Lattice gas on the square-kagome lattice, with a hard core, V₂, V₃, V₄, ε_A and ε_B

The infinite square-kagome lattice has sites (−1,−1), (1,−1), (−1,1), (1,1) of type A and (3,0), (0,3) of type B, repeated with periods (6,0) and (0,6), with metric R² = x² + y². Each site has an occupation n = 0 or 1, and H = Σ V nᵢnⱼ, counting each pair once, with couplings labelled by symmetry class. No two particles may form a pair of class 1. A particle also costs ε_A on type A and ε_B on type B.

class | R² | example | pairs per site
1 | 4 | (−1,1) to (1,1), A–A | 2/3
2 | 5 | (1,1) to (3,0), A–B | 4/3
3 | 8 | (−1,−1) to (1,1), A–A | 1/3
4 | 16 | (1,1) to (5,1), A–A | 2/3

Bound the least energy per site E₀ at each density θ from 0 to close packing, for (V₂, V₃, V₄, ε_A, ε_B) = (20, 3, −20, 0, 13), (6, 4, −1, 1, 0), (20, 11, 1, 0, 7) and (3, 2, 1, 3, 0).

With spatial averages θ = ⟨n⟩ and P = ⟨nᵢnⱼ⟩, the energy per site is E = (4/3)V₂P₂ + (1/3)V₃P₃ + (2/3)V₄P₄ + (2/3)ε_A θ_A + (1/3)ε_B θ_B. An inequality that holds in every state of a small cluster can be averaged over all the cluster's symmetry images. That makes it a linear constraint on these moments in any configuration, periodic or not. Below, a, b, c, … are the values on a cluster's sites, in order, and brackets give the classes of their pairs. Coexisting domains of two structures attain the chord between their points (θ, E). Kanamori's method proves a chord to be E₀ by writing E minus the chord as a sum of nonnegative terms. Overall θ = (2θ_A + θ_B)/3.

For (20, 3, −20, 0, 13), E = (13/3)θ_B + (80/3)P₂ + P₃ − (40/3)P₄. A search of periodic cells suggests these structures, with moments (θ_A, θ_B, P₂, P₃, P₄):
I: the empty lattice; (0, 0, 0, 0, 0); θ = 0, E = 0
II: particles only at (1,1), (5,1), (1,5), (5,5), with periods (12,0), (0,12) (24-site cell); (1/4, 0, 0, 0, 1/4); θ = 1/6, E = −10/3
III: particles only where x + y ≡ 0 mod 4 (12-site cell); (1/2, 0, 0, 1/2, 1/2); θ = 1/3, E = −37/6
IV: vacancies only where x + y ≡ 0 mod 4 (12-site cell); (1/2, 1, 1/2, 1/2, 1/2); θ = 2/3, E = 23/2

On the pair a (1,1), b (5,1) [types AA; in class 4], L₁ = ⟨b(1−a)⟩ = θ_A − P₄ ≥ 0.
Chord I–II is exact, as E + 20θ = (40/3)L₁ + 11θ_B + (80/3)P₂ + P₃ ≥ 0.
On the square a (−1,−1), b (1,−1), c (−1,1), d (1,1) [types AAAA; ab, ac, bd, cd excluded; ad, bc in class 3], the integer N = a+b+c+d has ⟨N⟩ = 4θ_A and ⟨N²⟩ = 4θ_A + 4P₃, so (N−1)(N−2) ≥ 0 gives L₂ = 1 − 4θ_A + 2P₃ ≥ 0.
Chord II–III is exact, as E − (−17θ − 1/2) = (40/3)L₁ + (1/2)L₂ + 10θ_B + (80/3)P₂ ≥ 0.
On (−1,−1), (1,1) [types AA; in class 3], L₃ = ⟨a(1−b)⟩ = θ_A − P₃ ≥ 0.
On (1,−1), (3,0), (1,1) [types ABA; ac excluded; ab, bc in 2], (a+b+c−1)(a+b+c−2) ≥ 0 gives L₄ = 1 − 2θ_A − θ_B + 2P₂ ≥ 0.
Chord III–IV is exact, as E − (53θ − 143/6) = (40/3)L₁ + (21/2)L₂ + 20L₃ + (40/3)L₄ ≥ 0.
Also 2/3 − θ = (1/3)L₂ + (2/3)L₃ + (1/3)(1 − θ_B), so IV is close-packed.

So at chemical potential μ the ground state has θ = 1/6 for −20 < μ < −17 and θ = 1/3 for −17 < μ < 53. A linear program at fixed θ also bounds E₀, starting from the range that the one-site moments leave each term alone (Fréchet's inequalities). The table gives its bound at the θ of II, III and IV as larger clusters are admitted, and the worst gap there, relative to |E| = 23/2 of IV.

θ | 1/6 | 1/3 | 2/3 | gap
each term alone (Fréchet) | −10/3 | −20/3 | −37/3 | 207%
plus L on ≤ 3 sites | −10/3 | −20/3 | 6 | 48%
plus L on ≤ 4 sites | −10/3 | −37/6 | 23/2 | 0

For (6, 4, −1, 1, 0), E = (2/3)θ_A + 8P₂ + (4/3)P₃ − (2/3)P₄. The candidates are:
I: θ = 0, E = 0
V: vacancies on type A and particles on type B; (0, 1, 0, 0, 0); θ = 1/3, E = 0
VI: particles only at (0,−3), (6,−3), (−3,0), (3,0), (1,1), (5,1), (0,3), (6,3), (1,5), (5,5), (−3,6), (3,6), with periods (12,0), (0,12) (24-site cell); (1/4, 1, 1/4, 0, 1/4); θ = 1/2, E = 2
IV: θ = 2/3, E = 14/3

Chord I–V is exact, as E = (2/3)L₁ + 8P₂ + (4/3)P₃ ≥ 0.
Chord V–VI is exact, as E − (12θ − 4) = (2/3)L₁ + 4L₄ + (4/3)P₃ ≥ 0.
Chord VI–IV is exact, as E − (16θ − 6) = (2/3)L₁ + (2/3)L₂ + 4L₄ + (4/3)(1 − θ_B) ≥ 0.
So θ = 1/3 for 0 < μ < 12 and θ = 1/2 for 12 < μ < 16. At θ = 2/3 the linear program's bound, with Fréchet's inequalities always kept, drops from 14/3 to 4 without L₂. No other single L matters there.

For (20, 11, 1, 0, 7), E = (7/3)θ_B + (80/3)P₂ + (11/3)P₃ + (2/3)P₄. The candidates are:
I: θ = 0, E = 0
VII: particles only where x + y ≡ 1 mod 3 (6-site cell); (1/4, 0, 0, 0, 0); θ = 1/6, E = 0
VIII: particles only where x − y ≡ 2, 4, 9 mod 12 (12-site cell); (1/4, 1/2, 0, 0, 0); θ = 1/3, E = 7/6
IX: particles only where x − y ≡ 3, 4 mod 6 (6-site cell); (1/4, 1, 1/4, 0, 0); θ = 1/2, E = 9
X: vacancies only where x + y ≡ 1, 2 mod 3 (6-site cell); (1/2, 1, 1/2, 1/2, 0); θ = 2/3, E = 35/2

Chord I–VII is exact, as E = (7/3)θ_B + (80/3)P₂ + (11/3)P₃ + (2/3)P₄ ≥ 0.
Chord VII–VIII is exact, as E − (7θ − 7/6) = (7/6)L₂ + (80/3)P₂ + (4/3)P₃ + (2/3)P₄ ≥ 0.
Chord VIII–IX is exact, as E − (47θ − 29/2) = (7/6)L₂ + (40/3)L₄ + (4/3)P₃ + (2/3)P₄ ≥ 0.
Chord IX–X is exact, as E − (51θ − 33/2) = (11/6)L₂ + (40/3)L₄ + (4/3)(1 − θ_B) + (2/3)P₄ ≥ 0.
So θ = 1/6 for 0 < μ < 7, θ = 1/3 for 7 < μ < 47 and θ = 1/2 for 47 < μ < 51. At θ = 2/3 the linear program's bound drops from 35/2 to 47/3 without L₂. No other single L matters there.

For (3, 2, 1, 3, 0), E = 2θ_A + 4P₂ + (2/3)P₃ + (2/3)P₄. The candidates are:
I: θ = 0, E = 0
V: θ = 1/3, E = 0
IX: θ = 1/2, E = 3/2
X: θ = 2/3, E = 10/3

Chord I–V is exact, as E = 2θ_A + 4P₂ + (2/3)P₃ + (2/3)P₄ ≥ 0.
Chord V–IX is exact, as E − (9θ − 3) = 2L₄ + (1 − θ_B) + (2/3)P₃ + (2/3)P₄ ≥ 0.
Chord IX–X is exact, as E − (11θ − 4) = (1/3)L₂ + 2L₄ + (5/3)(1 − θ_B) + (2/3)P₄ ≥ 0.
So θ = 1/3 for 0 < μ < 9 and θ = 1/2 for 9 < μ < 11. At θ = 2/3 the linear program's bound drops from 10/3 to 3 without L₂. No other single L matters there.

The searches whose results were kept took under 0.01 s, with candidate clusters and inequalities already listed.